Two-sided bounds for a Dirac particle in the cut-off Coulomb potential

In the continuum in three dimensions (ħ = c = 1, unit mass), the radial Dirac equations are G′ + κG/r = (1 + E − V)F and F′ − κF/r = (1 − E + V)G, with V = −2/(r + 0.2). Bound the lowest level above −1 for κ = −3 (3d5/2), κ = 2 (3d3/2) and κ = −4 (4f7/2). Errors are relative to the binding energy 1 − E.

Bounds are rounded outwards (lower ones down, upper ones up). Errors come from the printed numbers.

Eliminating F shows that Q = ∫[(G′ + κG/r)²/(1 + E − V) + (1 − E + V)G²] dr vanishes on an eigenfunction. Its denominator is positive for E > −1, as V ≤ 0. Completing the square with any guess y(r) for −F/G gives Q ≥ ∫(1 + y²)(L − E)G² dr, where L = V + (1 − y² + y′ − 2κy/r)/(1 + y²). So E ≥ inf L. Since Q falls as E rises, any G with Q < 0 at a trial energy under 1 puts a level below it (Talman's minimax). Averages are taken in G². From a simple start, and with coefficients from convex optimization, each step adds the term that does best and can be rounded and proved in interval arithmetic, with near ties going to the shorter formula. A few of the others, picked by rank, are compared with it, using unrounded and uncertified optima. The tables give L at a few radii, the lower bound's error, and the time to round and prove it. Errors are measured from the middle of a validated node count's interval.

Take κ = −3 (3d5/2). As V ≥ −2/r, E ≥ √(1 − (2/3)²) ≥ 0.745 (15%).
1. With y = 0.34, L = V + (0.8844 + 2.04/r)/1.1156 ≥ 0.7735, tightest at r ≈ 4.4.
2. Adding r/(0.25 + r²) removes 97% of the error. That gain would be 99% as large with 1/(0.5 + r) and 45% with r/(5 + r). With y = 0.351 − 0.0907r/(0.25 + r²), y′ + 6y/r = 2.106/r − 0.3628(7 + 20r²)/(1 + 4r²)² and L ≥ 0.77861, tightest at r ≈ 4.7.
3. Adding 1/(0.5 + r) removes 76% of the error. That gain would be 97% as large with e^(−0.2r) and 51% with r/(10 + r). With y = 0.3525 − 0.04r/(0.25 + r²) − 0.06357/(0.5 + r), y′ + 6y/r = 2.115/r − 0.16(7 + 20r²)/(1 + 4r²)² − 0.25428(3 + 5r)/(r(1 + 2r)²) and L ≥ 0.778739, tightest at r ≈ 2.0 and 5.6.
4. Adding r/(0.04 + r²) removes 98% of the error. That gain would be 99% as large with r/(0.2 + r) and 8.3% with r/√(25 + r²). With y = 0.352656 − 0.0009r/(0.25 + r²) − 0.07928/(0.5 + r) − 0.025657r/(0.04 + r²), y′ + 6y/r = 2.115936/r − 0.0036(7 + 20r²)/(1 + 4r²)² − 0.31712(3 + 5r)/(r(1 + 2r)²) − 0.641425(7 + 125r²)/(1 + 25r²)² and L ≥ 0.77877944, tightest at r ≈ 3.7.
A node count gives 0.77878029 < E < 0.77878030.
step | L(2) | L(2.9) | L(4.6) | L(6.8) | L(10) | error | time
1 | 0.7980 | 0.7782 | 0.7736 | 0.7760 | 0.7795 | 2.4% | 20 ms
2 | 0.77915 | 0.77888 | 0.77862 | 0.77874 | 0.77904 | 0.077% | 0.2 s
3 | 0.778740 | 0.778760 | 0.778744 | 0.778743 | 0.778767 | 0.019% | 0.3 s
4 | 0.77878011 | 0.77877954 | 0.77877947 | 0.77877951 | 0.77877950 | 0.00039% | 0.4 s
G = r³ e^(−0.73r) has ⟨V⟩ ≈ −0.4601421 and ⟨0.73²/(1.77935 − V)⟩ ≈ 0.2394882, whose sum is below −0.22065, so E ≤ 0.77935 (0.26%). G = r^2.64 e^(−0.648r) has ⟨V⟩ ≈ −0.46330091 and ⟨(0.36/r + 0.648)²/(1.778793 − V)⟩ ≈ 0.24209341, whose sum is below −0.221207, so E ≤ 0.778793 (0.0057%). The Schrödinger equation gives about 0.7980, rest mass included, which these bounds exclude even without the node count.

Take κ = 2 (3d3/2).
1. With y = −0.43/r − 0.2, y′ − 4y/r = 2.15/r² + 0.8/r and L ≥ 0.594, tightest at r ≈ 2.2.
2. Adding r/(1 + r) removes 98% of the error. That gain would be 96% as large with e^(−0.5r). With y = −0.2/r − 1.94 + 2.2973r/(1 + r), y′ − 4y/r = 1/r² + 7.76/r − 2.2973(3 + 4r)/(1 + r)² and L ≥ 0.7291, tightest at r ≈ 1.3 and 3.6.
3. Adding r/(2 + r) removes 91% of the error. That gain would be 97% as large with e^(−r). With y = −0.426/r − 1.347 + 1.066r/(1 + r) + 0.6736r/(2 + r), y′ − 4y/r = 2.13/r² + 5.388/r − 1.066(3 + 4r)/(1 + r)² − 1.3472(3 + 2r)/(2 + r)² and L ≥ 0.73136, tightest at r ≈ 1.5 and 4.3.
A node count gives 0.7315895 < E < 0.7315896.
step | L(0.8) | L(1.9) | L(3.3) | L(5.3) | L(9) | error | time
1 | 1.119 | 0.600 | 0.628 | 0.701 | 0.776 | 51% | 60 ms
2 | 0.7466 | 0.7306 | 0.7293 | 0.7311 | 0.7395 | 0.93% | 0.2 s
3 | 0.73493 | 0.73145 | 0.73141 | 0.73140 | 0.73171 | 0.086% | 0.4 s
G = r³ e^(−0.95r) has ⟨V⟩ ≈ −0.589279 and ⟨(5/r − 0.95)²/(1.737 − V)⟩ ≈ 0.326231, whose sum is below −0.263, so E ≤ 0.737 (2.0%). G = r^2.15 e^(−0.704r) has ⟨V⟩ ≈ −0.60477797 and ⟨(4.15/r − 0.704)²/(1.731673 − V)⟩ ≈ 0.33645092, whose sum is below −0.268327, so E ≤ 0.731673 (0.031%).

Take κ = −4 (4f7/2). As V ≥ −2/r, E ≥ √(1 − (2/4)²) ≥ 0.8660 (6.9%).
1. With y = 0.252, L = V + (0.936496 + 2.016/r)/1.063504 ≥ 0.8735, tightest at r ≈ 7.4.
2. Adding r/(1 + r²) removes 99% of the error. That gain would be 98% as large with 1/(0.5 + r). With y = 0.25854 − 0.0646r/(1 + r²), y′ + 8y/r = 2.06832/r − 0.0646(9 + 7r²)/(1 + r²)² and L ≥ 0.874615, tightest at r ≈ 5.2 and 12.
3. Adding e^(−r) removes 58% of the error. That gain would be 97% as large with r/(0.25 + r²). With y = 0.25852 − 0.06474r/(1 + r²) − 0.009e^(−r), y′ + 8y/r = 2.06816/r − 0.06474(9 + 7r²)/(1 + r²)² + 0.009(r − 8)e^(−r)/r and L ≥ 0.8746248, tightest at r ≈ 3.7 and 8.0.
A node count gives 0.87463175 < E < 0.87463176.
step | L(3) | L(5.6) | L(8.2) | L(12) | L(20) | error | time
1 | 0.8874 | 0.8743 | 0.8737 | 0.8746 | 0.8763 | 0.90% | 20 ms
2 | 0.874938 | 0.874616 | 0.874618 | 0.874615 | 0.874622 | 0.013% | 0.3 s
3 | 0.8746619 | 0.8746270 | 0.8746248 | 0.8746271 | 0.8746376 | 0.0055% | 0.3 s
G = r⁴ e^(−0.53r) has ⟨V⟩ ≈ −0.2572464 and ⟨0.53²/(1.87475 − V)⟩ ≈ 0.1319934, whose sum is below −0.12525, so E ≤ 0.87475 (0.094%). G = r^3.68 e^(−0.49r) has ⟨V⟩ ≈ −0.258384824 and ⟨(0.32/r + 0.49)²/(1.874633 − V)⟩ ≈ 0.133017112, whose sum is below −0.125367, so E ≤ 0.874633 (0.00099%).

Without the node counts, the best bounds above put E(2) − E(−3) between −0.04744 and −0.04710, which fixes the sign of this spin–orbit splitting, and E(−4) − E(2) between 0.14295 and 0.14328.